Order of two Bloch levels at X in a tetragonal lattice with space group P4/mcc

A particle in the infinite continuum has H = −∇² + V, with

V = 0.3 C₁ + 0.8 C₂ − 0.3 C₃
C₁ = cos x + cos y
C₂ = cos x cos y
C₃ = sin 2x sin y cos z − sin x sin 2y cos z

The coordinates are the phases bᵢ·r of the cell's reciprocal basis, so ∇² = ∂x² + ∂y² + 1.5∂z², with energies in units of ħ²b₁²/2m. Reciprocal vectors G = (h, j, l) have integer entries, and |G|² = h² + j² + 1.5l².

At Bloch vector k = (1/2, 0, 0), sector A is even under (x, y, z) → (x, −y, z + π) and (x, y, −z), and odd under (−x, y, z + π). Sector B is even under (−x, y, z + π), (x, −y, z + π) and (−x, −y, −z). Bound their lowest levels, E_A and E_B, and Δ = E_B − E_A.

Bounds are rounded outwards (lower ones down, upper ones up). Percentages and bounds on Δ come from the printed numbers.

Term by term V ≥ −(0.3×2 + 0.8×1 + 0.3×2) = −2, and subdividing the cell proves V ≥ v = −0.876.

Sector A has symmetrized waves of kinetic energy 0.25, 1.25, 2.25, …, of which 17 are needed.

function | kinetic energy t | mean square
f₁ = sin(x/2) | 0.25 | 1/2
f₂ = sin(x/2) cos y | 1.25 | 1/4
f₃ = sin(3x/2) | 2.25 | 1/2
f₄ = cos(x/2) sin y cos z | 2.75 | 1/8
f₅ = sin(3x/2) cos y | 3.25 | 1/4
f₆ = sin(x/2) cos 2y | 4.25 | 1/4
f₇ = cos(3x/2) sin y cos z | 4.75 | 1/8
f₈ = cos(x/2) sin 2y cos z | 5.75 | 1/8
f₉ = sin(5x/2) | 6.25 | 1/2
f₁₀ = sin(3x/2) cos 2y | 6.25 | 1/4
f₁₁ = sin(5x/2) cos y | 7.25 | 1/4
f₁₂ = cos(3x/2) sin 2y cos z | 7.75 | 1/8
f₁₃ = cos(5x/2) sin y cos z | 8.75 | 1/8
f₁₄ = sin(5x/2) cos 2y | 10.25 | 1/4
f₁₅ = cos(x/2) sin 3y cos z | 10.75 | 1/8
f₁₆ = cos(5x/2) sin 3y cos z | 16.75 | 1/8
f₁₇ = cos(7x/2) sin 2y cos z | 17.75 | 1/8

C₁f₁ = −(1/2) f₁ + f₂ + (1/2) f₃
C₂f₁ = −(1/2) f₂ + (1/2) f₅
C₃f₁ = (1/2) f₇ − (1/2) f₈ + (1/2) f₁₂ − (1/2) f₁₃
Vf₁ = −0.15 f₁ − 0.1 f₂ + 0.15 f₃ + 0.4 f₅ − 0.15 f₇ + 0.15 f₈ − 0.15 f₁₂ + 0.15 f₁₃
C₁f₅ = (1/2) f₂ + (1/2) f₃ + (1/2) f₁₀ + (1/2) f₁₁
C₂f₅ = (1/4) f₁ + (1/4) f₆ + (1/4) f₉ + (1/4) f₁₄
C₃f₅ = −(1/4) f₄ + (1/4) f₈ + (1/4) f₁₃ − (1/4) f₁₅ + (1/4) f₁₆ − (1/4) f₁₇
Vf₅ = 0.2 f₁ + 0.15 f₂ + 0.15 f₃ + 0.075 f₄ + 0.2 f₆ − 0.075 f₈ + 0.2 f₉ + 0.15 f₁₀ + 0.15 f₁₁ − 0.075 f₁₃ + 0.2 f₁₄ + 0.075 f₁₅ − 0.075 f₁₆ + 0.075 f₁₇

So f₁ has energy θ = 0.25 − 0.15 = 0.1, and squared couplings (after normalization) w₂ = 0.1²/2 = 0.005, w₃ = 0.15² = 0.0225, w₅ = 0.4²/2 = 0.08, w₇ = 0.15²/4 = 0.005625, w₈ = 0.15²/4 = 0.005625, w₁₂ = 0.15²/4 = 0.005625 and w₁₃ = 0.15²/4 = 0.005625. Orthogonal to f₁ and f₅, H ≥ t + v ≥ 1.25 − 0.876 = 0.374. So E = 0.0364 is a lower bound if the Schur complement of H − E on f₁ and f₅ is nonnegative. Each other function lowers that by at most the product of its couplings over t + v − E, which leaves 1/2 × [[a, b], [b, c]], with
a = 0.0636 − 0.005/0.3376 − 0.0225/1.3376 − 0.005625/3.8376 − 0.005625/4.8376 − 0.005625/6.8376 − 0.005625/7.8376 ≥ 0.02779
c = 1.6068 − 0.01125/0.3376 − 0.0225/1.3376 − (9/6400)/1.8376 − 0.02/3.3376 − (9/6400)/4.8376 − 0.05125/5.3376 − 0.01125/6.3376 − (9/6400)/7.8376 − 0.02/9.3376 − (9/6400)/9.8376 − (9/6400)/15.8376 − (9/6400)/16.8376 ≥ 1.53559
|b| = |0.2 + 0.0075/0.3376 − 0.0225/1.3376 + 0.0028125/4.8376 + 0.0028125/7.8376| ≤ 0.20634
As a > 0 and ac ≥ b², E_A ≥ 0.0364. From above, f₁ + u f₅ has energy (0.1 + 0.4 u + 1.625 u²)/(1 + 0.5 u²), and u = −0.13 gives E_A ≤ 0.0749.

Sector B starts at t = 0.25, 1.25, 2.25, …, of which 14 are needed.

function | t | mean square
g₁ = cos(x/2) | 0.25 | 1/2
g₂ = cos(x/2) cos y | 1.25 | 1/4
g₃ = cos(3x/2) | 2.25 | 1/2
g₄ = sin(x/2) sin y cos z | 2.75 | 1/8
g₅ = cos(3x/2) cos y | 3.25 | 1/4
g₆ = cos(x/2) cos 2y | 4.25 | 1/4
g₇ = sin(3x/2) sin y cos z | 4.75 | 1/8
g₈ = sin(x/2) sin 2y cos z | 5.75 | 1/8
g₉ = cos(3x/2) cos 2y | 6.25 | 1/4
g₁₀ = sin(3x/2) sin 2y cos z | 7.75 | 1/8
g₁₁ = sin(5x/2) sin y cos z | 8.75 | 1/8
g₁₂ = sin(x/2) sin 3y cos z | 10.75 | 1/8
g₁₃ = sin(5x/2) sin 2y cos z | 11.75 | 1/8
g₁₄ = sin(3x/2) sin 3y cos z | 12.75 | 1/8

C₁g₁ = (1/2) g₁ + g₂ + (1/2) g₃
C₂g₁ = (1/2) g₂ + (1/2) g₅
C₃g₁ = (1/2) g₇ − (1/2) g₈ − (1/2) g₁₀ + (1/2) g₁₁
Vg₁ = 0.15 g₁ + 0.7 g₂ + 0.15 g₃ + 0.4 g₅ − 0.15 g₇ + 0.15 g₈ + 0.15 g₁₀ − 0.15 g₁₁
C₁g₂ = (1/2) g₁ + (1/2) g₂ + (1/2) g₅ + (1/2) g₆
C₂g₂ = (1/4) g₁ + (1/4) g₃ + (1/4) g₆ + (1/4) g₉
C₃g₂ = −(1/4) g₄ − (1/4) g₇ + (1/4) g₁₀ − (1/4) g₁₂ + (1/4) g₁₃ − (1/4) g₁₄
Vg₂ = 0.35 g₁ + 0.15 g₂ + 0.2 g₃ + 0.075 g₄ + 0.15 g₅ + 0.35 g₆ + 0.075 g₇ + 0.2 g₉ − 0.075 g₁₀ + 0.075 g₁₂ − 0.075 g₁₃ + 0.075 g₁₄

Here θ = 0.25 + 0.15 = 0.4, and w₂ = 0.7²/2 = 0.245, w₃ = 0.15² = 0.0225, w₅ = 0.4²/2 = 0.08, w₇ = 0.15²/4 = 0.005625, w₈ = 0.15²/4 = 0.005625, w₁₀ = 0.15²/4 = 0.005625 and w₁₁ = 0.15²/4 = 0.005625. Keeping g₁ and g₂, with E = 0.164 below 2.25 − 0.876:
a = 0.236 − 0.0225/1.21 − 0.08/2.21 − 0.005625/3.71 − 0.005625/4.71 − 0.005625/6.71 − 0.005625/7.71 ≥ 0.1769
c = 0.618 − 0.04/1.21 − (9/6400)/1.71 − 0.01125/2.21 − 0.06125/3.21 − (9/6400)/3.71 − 0.02/5.21 − (9/6400)/6.71 − (9/6400)/9.71 − (9/6400)/10.71 − (9/6400)/11.71 ≥ 0.5551
|b| = |0.35 − 0.03/1.21 − 0.03/2.21 + 0.0028125/3.71 + 0.0028125/6.71| ≤ 0.3129
As a > 0 and ac ≥ b², E_B ≥ 0.164. From above, g₁ + u g₂ has energy (0.4 + 0.7 u + 0.7 u²)/(1 + 0.5 u²), and u = −0.58 gives E_B ≤ 0.197.

So far 0.0891 ≤ Δ ≤ 0.1606, which already puts A lower. Now let P project on a sector's n functions of least kinetic energy, listed above or not. Ritz's upper bound ignores the rest. Schur's lower bound keeps the couplings to them, but lowers V to −0.876 among them. Aronszajn's lowers W = V + 0.876 ≥ 0 to WP(PWP)⁻¹PW, and also bounds the second level, which Temple's inequality needs.

sector | n | Ritz (upper) | Schur | Aronszajn | Temple | (upper − best lower)/splitting | time
A | 1 | 0.100 | 0.030 | 0.036 | −0.346 | 54% | 5 ms
A | 3 | 0.082 | 0.043 | 0.045 | −0.026 | 31% | 5 ms
A | 7 | 0.0555 | 0.0520 | 0.0521 | 0.0335 | 2.9% | 6 ms
A | 16 | 0.052552 | 0.052484 | 0.052485 | 0.051804 | 0.056% | 6 ms
A | 36 | 0.0524950 | 0.0524883 | 0.0524883 | 0.0523822 | 0.0056% | 9 ms
A | 80 | 0.05248859 | 0.05248857 | 0.05248857 | 0.05248835 | 1.7×10⁻⁵% | 19 ms
B | 1 | 0.40 | −0.14 | −0.02 | −0.32 | 352% | 3 ms
B | 3 | 0.196 | 0.165 | 0.167 | 0.119 | 24% | 4 ms
B | 7 | 0.1759 | 0.1711 | 0.1712 | 0.1533 | 3.9% | 5 ms
B | 16 | 0.17191 | 0.17171 | 0.17171 | 0.17025 | 0.17% | 7 ms
B | 36 | 0.1717342 | 0.1717274 | 0.1717275 | 0.1716447 | 0.0056% | 8 ms
B | 80 | 0.17172772 | 0.17172770 | 0.17172770 | 0.17172751 | 1.7×10⁻⁵% | 19 ms

Hence 0.11923911 ≤ Δ ≤ 0.11923915, and A is lower. Among all the levels at this k (uncertified), E_A is band 1 and E_B is band 2.

First-order perturbation theory gives Δ = 0.3. Second order gives 0.1 − 0.005/1 − 0.0225/2 − 0.08/3 − 0.005625/4.5 − 0.005625/5.5 − 0.005625/7.5 − 0.005625/8.5 ≈ 0.05340 for A, which is provably too high, by about 0.76% of |Δ|. For B it gives 0.4 − 0.245/1 − 0.0225/2 − 0.08/3 − 0.005625/4.5 − 0.005625/5.5 − 0.005625/7.5 − 0.005625/8.5 ≈ 0.11340, which is provably too low, by about 49% of |Δ|.

Against E_B ≈ 0.171728, at n = 7 the Ritz value, 0.175812, is 0.004084 too high and the Schur bound, 0.171144, is 0.000584 too low. The omitted part of the state has mean kinetic energy 6.9 and mean potential −0.07 (uncertified), where the bound assumes −0.876. Giving every omitted function the least of their kinetic energies, 5.75, makes the Schur bound 0.169859, which multiplies its error by 3.2. Using the floor −2 instead makes the Schur bound 0.169989, which multiplies its error by 3.0.